Ground-state bootstrap of a soft mode with two components

On the whole of ℝ², with ħ = 1, H = ½(p_x² + p_y²) + V and
  V = −(x² + y²) + 0.5(x² + y²)² − 0.5x²y² − x².
Bound the ground energy E₀ on both sides.

Bounds, including derived ones, are rounded outwards (lower ones down, upper ones up). Widths and growth factors come from the printed numbers, and keep two significant digits.

Expanded, V = 0.5x⁴ + 0.5x²y² + 0.5y⁴ − 2x² − y². The ground state is invariant under y → −y and x → −x. The partial derivatives of V are
  V_x = 2x³ + xy² − 4x
  V_y = x²y + 2y³ − 2y
Stationarity, ⟨[H, O]⟩ = 0, gives
  O = xp_x: ⟨p_x²⟩ = 2⟨x⁴⟩ + ⟨x²y²⟩ − 4⟨x²⟩
  O = yp_y: ⟨p_y²⟩ = ⟨x²y²⟩ + 2⟨y⁴⟩ − 2⟨y²⟩
So E₀ = ⟨ε⟩, with ε = 1.5x⁴ + 1.5x²y² + 1.5y⁴ − 4x² − 2y².

Every state has ⟨O†O⟩ ≥ 0, and the ground state also has ⟨O†[H, O]⟩ ≥ 0, as O cannot lower its energy. For O = ∂_x + W, with a polynomial W, these are ⟨P⟩ ≥ 0 and ⟨N⟩ ≥ 0, where
  P = xV_x + W² − W_x, N = ½V_xx − 2WV_x + 0.5|∇W|², and likewise in the other variables.

From below:
  O = ∂_x + 0.3x: P₁ = 2x⁴ + x²y² − 3.91x² − 0.3
  O = ∂_y + 0.9y: P₂ = x²y² + 2y⁴ − 1.19y² − 0.9
  ε − 0.5P₁ − 0.5P₂ = 0.5x⁴ + 0.5x²y² + 0.5y⁴ − 2.045x² − 1.405y² + 0.6
This equals −1.63 + vᵀGv, where the positive pivots of G's Gaussian elimination show that it is a sum of squares:
  v = (y², x², 1), G = [0.5, 0.25, −0.7025; 0.25, 0.5, −1.0225; −0.7025, −1.0225, 2.23], pivots ≈ 0.50, 0.38, 0.041
Hence E₀ ≥ −1.63.

From above:
  O = ∂_x + 1.2x: N₃ = −4.8x⁴ − 2.4x²y² + 12.6x² + 0.5y² − 1.28
  O = ∂_y + 2.4y: N₄ = −4.8x²y² − 9.6y⁴ + 0.5x² + 12.6y² + 1.88
  −ε − 0.315N₃ − 0.165N₄ = 0.012x⁴ + 0.048x²y² + 0.084y⁴ − 0.0515x² − 0.2365y² + 0.093
This equals −0.1 + 0.02x² + vᵀGv:
  v = (y², x², 1), G = [0.084, 0.024, −0.11825; 0.024, 0.012, −0.03575; −0.11825, −0.03575, 0.193], pivots ≈ 0.084, 0.0051, 0.026
Hence E₀ ≤ 0.1.

From below:
  O = ∂_x − 1.2x + 0.65x³ + 0.21xy²: P₅ = 0.4225x⁶ + 0.273x⁴y² + 0.0441x²y⁴ + 0.44x⁴ + 0.496x²y² − 4.51x² − 0.21y² + 1.2
  O = ∂_x − 1.1x + 0.63x³ + 0.22xy²: N₆ = −2.52x⁶ − 2.14x⁴y² − 0.44x²y⁴ + 11.22605x⁴ + 4.4726x²y² + 0.0242y⁴ − 7.879x² + 0.258y² − 1.395
  O = ∂_y + 0.36x²y + 0.51y³: P₇ = 0.1296x⁴y² + 0.3672x²y⁴ + 0.2601y⁶ + x²y² + 2y⁴ − 0.36x² − 3.53y²
  O = ∂_y + 0.09y + 0.28x²y + 0.57y³: N₈ = −0.56x⁴y² − 2.26x²y⁴ − 2.28y⁶ + 0.0392x⁴ + 1.5756x²y² + 3.38205y⁴ + 0.5252x² + 3.5139y² − 0.99595
  ε − 0.631P₅ − 0.106N₆ − 0.607P₇ − 0.077N₈ = 0.0005225x⁶ + 0.0190298x⁴y² − 0.0300575x²y⁴ + 0.0176793y⁶ + 0.0293803x⁴ − 0.0153928x²y² + 0.02301695y⁴ − 0.1409364x² − 0.0226983y² − 0.53264185
This equals −0.7 + Σ vᵀGv:
  v = (y², x², 1), G = [0.00681695, 0.0113036, −0.02584915; 0.0113036, 0.0317803, −0.0719182; −0.02584915, −0.0719182, 0.16735815], pivots ≈ 0.0068, 0.013, 0.0046
  v = (x³, x), G = [0.0005225, −0.0012; −0.0012, 0.0029], pivots ≈ 5.2×10⁻⁴, 1.4×10⁻⁴
  v = (y³, x²y, y), G = [0.0176793, −0.01502875, 0.0081; −0.01502875, 0.0190298, −0.019; 0.0081, −0.019, 0.029], pivots ≈ 0.018, 0.0063, 0.0018
Hence E₀ ≥ −0.7.

Give weight 1 to x and y and weight 2 to each momentum. Both conditions, for all O up to a total weight, and stationarity, for products of two such O, form a semidefinite program in the moments. Its least and greatest ⟨H⟩ bound E₀, and its duals are checked exactly. The width between the bounds is relative to the zero-point energy, E₀ − min V ≈ 1.52.

constraints | free moments | lower | upper | width | seconds
⟨V⟩ with position moments only | 5 | −2.0001 | none | — | 0.04
weight 2, without ⟨O†[H, O]⟩ ≥ 0 | 5 | −1.59 | none | — | 0.04
weight 2 (8 operators) | 5 | −1.59 | 0.06 | 1.1 | 0.06
weight 3 (16 operators) | 10 | −0.575 | −0.10 | 0.31 | 0.1
weight 4 (30 operators) | 16 | −0.4867 | −0.35 | 0.090 | 0.2
weight 5 (50 operators) | 25 | −0.484539 | −0.465 | 0.013 | 0.3
weight 6 (80 operators) | 35 | −0.4844824 | −0.48433 | 1.0×10⁻⁴ | 1
weight 7 (120 operators) | 49 | −0.48448060 | −0.48448003 | 3.8×10⁻⁷ | 3
weight 8 (175 operators) | 64 | −0.48448056 | −0.48448055 | 6.6×10⁻⁹ | 11

Trial states give E₀ ≤ −0.469 (Hartree product) and E₀ ≤ −0.48448054 (44 oscillator states a variable). The bootstrap's upper bound passes the first at weight 6.

With constraints left out at weight 6, each bound's distance from the opposite end of the best interval, [−0.48448056, −0.48448055], grows by the factor in brackets:

restriction | lower | upper
no product of two momenta | −0.48461 (×70) | −0.393 (×610)
no O above weight 2 mixes variables | −0.4906 (×3300) | −0.37 (×760)
⟨O†O⟩ only without momenta | −0.484519 (×21) | −0.4799 (×30)
⟨O†O⟩ only to weight 5 | −0.4844886 (×4.4) | −0.4809 (×24)
no O of weight 6 acts on y | −0.484493 (×6.7) | −0.4834 (×7.2)

The same constraints bound other means. The further columns are uncertified.

mean of | certified at weight 6 | a loose optimum at weight 2, without ⟨O†[H, O]⟩ ≥ 0 | Hartree product state
x² | [1.14715, 1.14732] | 1.769 | 1.14
y² | [0.44862, 0.44865] | 0.54 | 0.44
x²y² | [0.45512, 0.45518] | 0.96 | 0.50
x⁴ | [2.35731, 2.35781] | 3.130 | 2.32
p_x² | [0.58113, 0.58151] | 0.14 | 0.58

The loose optimum has ⟨x⁴⟩/⟨x²⟩² = 1.00, as if |x| took a single value, while the true ratio is in [1.790, 1.792]. O = x − 0.1x³ − 0.02xy² has zero mean, ⟨O[H, O]⟩ ≤ 0.2562 and ⟨O²⟩ ≥ 0.7239, so E₁ − E₀ ≤ 0.354 (diagonalization gives 0.330). The variance of y is at least 0.448, so the dipole sum rule makes its polarizability at least 4 × 0.448² ≥ 0.802.